Two qubits, and one mode with transverse coupling

With Pauli matrices X, Y, Z and an untruncated oscillator a, in units of a's quantum,
H = 0.5Z₁ + Z₂ + a†a + (0.5X₁ + 0.25X₂)(a + a†).
Bound the ground energy E from below, by sums of squares and by constraints on the ground state's moments.

Bounds are rounded outwards (lower ones down, upper ones up). Gaps and percentages come from the printed numbers.

H is real and commutes with Z₁Z₂(−1)^(a†a). A Ritz state with up to 8 quanta gives E ≤ −1.66872854, which is S ≈ 0.169 below the uncoupled level at −1.500. Dropping the square A†A with A = 0.5X₁ + 0.25X₂ + a leaves −0.3125 + 0.5Z₁ + Z₂ − 0.25X₁X₂, so E ≥ −1.8332, a gap of 0.97 S.

Any other squares A†A may be dropped too, if what remains acts on the qubits alone. Letting A combine a, a† and qubit operators of the same symmetry gives −1.6782, closing 94% of that gap. Further terms in A, the best pair first, with the runners-up in brackets:
Z₁a and Z₁a†: −1.66955, 99.5% closed (in their place, the pair with Z₁Z₂a would reach about −1.66975 and that with X₁X₂a −1.67027).
X₁X₂a and X₁X₂a†: −1.66892, 99.9% closed (in their place, the pair with iY₁X₂a would reach about −1.66892 and that with iX₁Y₂a −1.66947).

Pruned and rounded, such a certificate is H = R + Σ Qᵢⱼvᵢ†vⱼ, with Q positive semidefinite and given by its lower triangle:
v = (X₁, iY₁, X₂, iY₂, a, a†, Z₁a, Z₁a†),
Q = [0.326; −0.267, 0.291; 0, 0.007, 0.525; 0.018, 0, −0.5, 0.486; 0.285, −0.027, 0.171, −0.082, 0.91; 0.044, −0.066, 0.079, −0.082, −0.025, 0.032; −0.089, 0.106, 0, 0.005, 0.017, −0.026, 0.041; −0.05, 0.065, 0, 0.005, 0.026, −0.017, 0.025, 0.017].
Expanding reproduces H's terms with oscillators, here up to adjoints:
X₁a: 0.285 + 0.044 + 0.106 + 0.065 = 0.5
X₂a: 0.171 + 0.079 = 0.25
a†a: 0.91 + 0.032 + 0.041 + 0.017 = 1
iY₁a: 0.089 − 0.05 + 0.027 − 0.066 = 0
iY₂a: 0.082 − 0.082 = 0
iZ₁Y₂a: −0.005 + 0.005 = 0
a²: −0.025 + 0.025 = 0
Z₁a²: 0.026 − 0.026 = 0
Z₁a†a: 2·0.017 − 2·0.017 = 0
What remains is R = −1.677, so E ≥ −1.677. This short version closes 95% of the first gap.

Allowing every A that is linear in the oscillator is the same as minimizing ⟨H⟩ over moments of degree 2 with all ⟨A†A⟩ ≥ 0, and gives −1.66872948. An eigenstate also has ⟨[H, O]⟩ = 0.
A ground state has ⟨O†[H, O]⟩ ≥ 0 as well, since O cannot lower its energy. One case limits the fourth moment:
O = a²: ⟨X₁a†²a + 0.5X₂a†²a + 2a†²a²⟩ ≤ 0.

In the table O runs over the products whose commutator fits the degree, and ⟨Oᵢ†[H, Oⱼ]⟩ is a positive matrix.
constraints | moments | lower bound | gap/S | time
degree 2: squares | 27 | −1.66872948 | 5.6e-6 | 10 ms
and [H, O] | 27 | −1.66872901 | 2.8e-6 | 20 ms
and O†[H, O] | 27 | −1.66872897 | 2.5e-6 | 50 ms
degree 4: squares alone | 65 | −1.66872948 | 5.6e-6 | 30 ms
and O†[H, O] for O = a² | 65 | −1.66872917 | 3.7e-6 | 30 ms
and [H, O] | 65 | −1.66872880 | 1.5e-6 | 40 ms
and O†[H, O] | 65 | −1.66872856* | 1.2e-7 | 90 ms
*Proved, but the solver was too inaccurate to tell whether these constraints give more.
Squares of degree 4 alone gain nothing, as their quartic terms cannot cancel. The solver's residuals are bounded with the ground state's ‖aᵏψ‖ ≤ 0.75ᵏ, which follows from taking those powers for O. Maximizing ⟨H⟩ under the last row's constraints gives E ≤ −1.6687285 with no trial state.

With ⟨H⟩ held below the Ritz bound, the sixth row encloses these moments of the equal mixture of ground states:
moment | first row's optimum (uncertified) | proved
⟨Z₁⟩ | −0.848 | [−0.8480, −0.8479]
⟨Z₂⟩ | −0.972 | [−0.9725, −0.9724]
⟨X₁a⟩ | −0.319 | [−0.3189, −0.3188]
⟨X₂a⟩ | −0.146 | [−0.1464, −0.1463]
⟨a²⟩ | 0.196 | [0.1959, 0.1960]
⟨a†a⟩ | 0.120 | [0.1196, 0.1197]